How much charge puts PO²²⁺'s 1sσ level at −200?

An electron in ℝ³ has H = −½Δ − λ(15/r_A + 8/r_B) in atomic units, with A and B fixed 0.05 apart. 1sσ is the lowest level with axial angular momentum 0. We enclose the coupling λ at which its energy is −200.

Bounds are rounded outwards (lower ones down, upper ones up), and the denominator ⟨P·WP⟩ is rounded down. Gaps come from the printed bounds.

Put ξ = (r_A+r_B)/0.05, η = (r_B−r_A)/0.05 and ψ = e^(−0.5ξ)P(ξ,η). Times 2r_Ar_B, the equation becomes LP = λWP, with W = 1.15ξ + 0.35η ≥ 0.8 and
LP = −(ξ²−1)(P_ξξ − P_ξ) − 2ξ(P_ξ − 0.5P) − (1−η²)(P_ηη − 0.25P) + 2ηP_η.
L is symmetric for the weight e^(−ξ), under which ξ and η are independent, with ⟨ξ⟩ = 2, ⟨ξ²⟩ = 5, ⟨ξ³⟩ = 16, ⟨ξ⁴⟩ = 65, ⟨η²⟩ = 1/3, ⟨η⁴⟩ = 1/5, ⟨η⁶⟩ = 1/7 and ⟨η⁸⟩ = 1/9.

λ is the lowest eigenvalue of this problem, and Temple's bound needs a floor ρ under the second. The values of 1/λ are the eigenvalues of the attraction relative to −½Δ + 200. For one charge Z they are (1/20)Z times 1 (once), 1/2, 1/3, …, from hydrogen's levels at m = 0. By Weyl's inequality, the sum's second is at most A's second plus B's first. So 1/λ₂ ≤ (3/4)(1/2) + (2/5)(1), and ρ = 40/31 will do. Adding the two top ones already gives λ ≥ 20/23.

L acts as
L(1) = 0.25 + ξ − 0.25η²,
L(η) = 2.25η + ξη − 0.25η³,
L(η²) = −2 + 6.25η² + ξη² − 0.25η⁴,
L(ξ) = −1 − 1.75ξ + 2ξ² − 0.25ξη²,
so P = 51 + ξ + 9η + 3η² has LP = 5.75 + 49.25ξ + 20.25η + 2ξ² + 9ξη + 6η² + 2.75ξη² − 2.25η³ − 0.75η⁴ and WP = 58.65ξ + 17.85η + 1.15ξ² + 10.7ξη + 3.15η² + 3.45ξη² + 1.05η³.
Then ⟨P·LP⟩/⟨P·WP⟩ ≈ 6544.162/7014.620, the mean, is between 0.93293 and 0.93294, so λ ≤ 0.93294. The residual f = LP − 0.93WP is
5.75 − 5.2945ξ + 3.6495η + 0.9305ξ² − 0.951ξη + 3.0705η² − 0.4585ξη² − 3.2265η³ − 0.75η⁴.
Averaged over η, f² is about 45.615 − 73.445ξ + 42.320ξ² − 10.137ξ³ + 0.86583ξ⁴, and its exact coefficients give ⟨f²⟩ ≤ 4.41. The variance is at most ⟨f²/W⟩/⟨P·WP⟩, and W ≥ 0.8 puts that under 4.41/(0.8×7014.620) ≤ 0.000786. Temple's bound, mean − variance/(ρ − mean), is λ ≥ 0.93293 − 0.000786/(40/31 − 0.93294) ≥ 0.9307.

Goerisch's device recovers what W ≥ 0.8 wastes: for any polynomial w, ⟨f²/W⟩ ≤ 2⟨fw⟩ − ⟨Ww²⟩ + ⟨(f−Ww)²⟩/0.8. From 5.52 at w = 0, the best w of degrees (0,1) in ξ and η gives 5.23 (λ ≥ 0.93084), (1,2) gives 3.43 (λ ≥ 0.93156), (1,4) gives 3.26 (λ ≥ 0.93162), (2,6) gives 2.00 (λ ≥ 0.93213) and (4,8) gives 1.47 (λ ≥ 0.93234).

At w = 0, dropping any term but the 51 from 51 + ξ + 9η + 3η² leaves [0.881, 0.941] without 9η, [0.919, 0.934] without 3η² and [0.9258, 0.9336] without ξ.

Lehmann's method maximizes Temple's bound over all P of given degrees in ξ and η, still with ρ = 40/31. The small w has the same degrees as P, and the large w, which the gap refers to, one more in ξ and two more in η. Each row raises whichever degree turns out to help more.
degrees | λ ≥ (small w) | λ ≥ (large w) | λ ≤ | gap/λ | time
(0,0) | 0.871 | 0.908 | 0.943 | 3.8% | 1 ms
(0,1) | 0.9162 | 0.9253 | 0.9341 | 0.94% | 2 ms
(0,2) | 0.9275 | 0.9302 | 0.9336 | 0.36% | 3 ms
(1,2) | 0.93173 | 0.93225 | 0.93292 | 0.072% | 7 ms
(2,2) | 0.93248 | 0.93265 | 0.93287 | 0.024% | 10 ms
(3,2) | 0.932670 | 0.932764 | 0.932862 | 0.011% | 20 ms
(3,3) | 0.932774 | 0.932808 | 0.932860 | 0.0056% | 40 ms
(4,3) | 0.932828 | 0.932839 | 0.932858 | 0.0020% | 70 ms
(5,3) | 0.9328454 | 0.9328501 | 0.9328573 | 0.00077% | 0.1 s

By scaling, charges 15 and 8 at the distance 0.05λ have the energy (−200)/λ². By the virial theorem, distance times energy falls as they part, so PO²²⁺ at 0.05 has 1sσ below (−200)/0.932858 ≤ −214.3.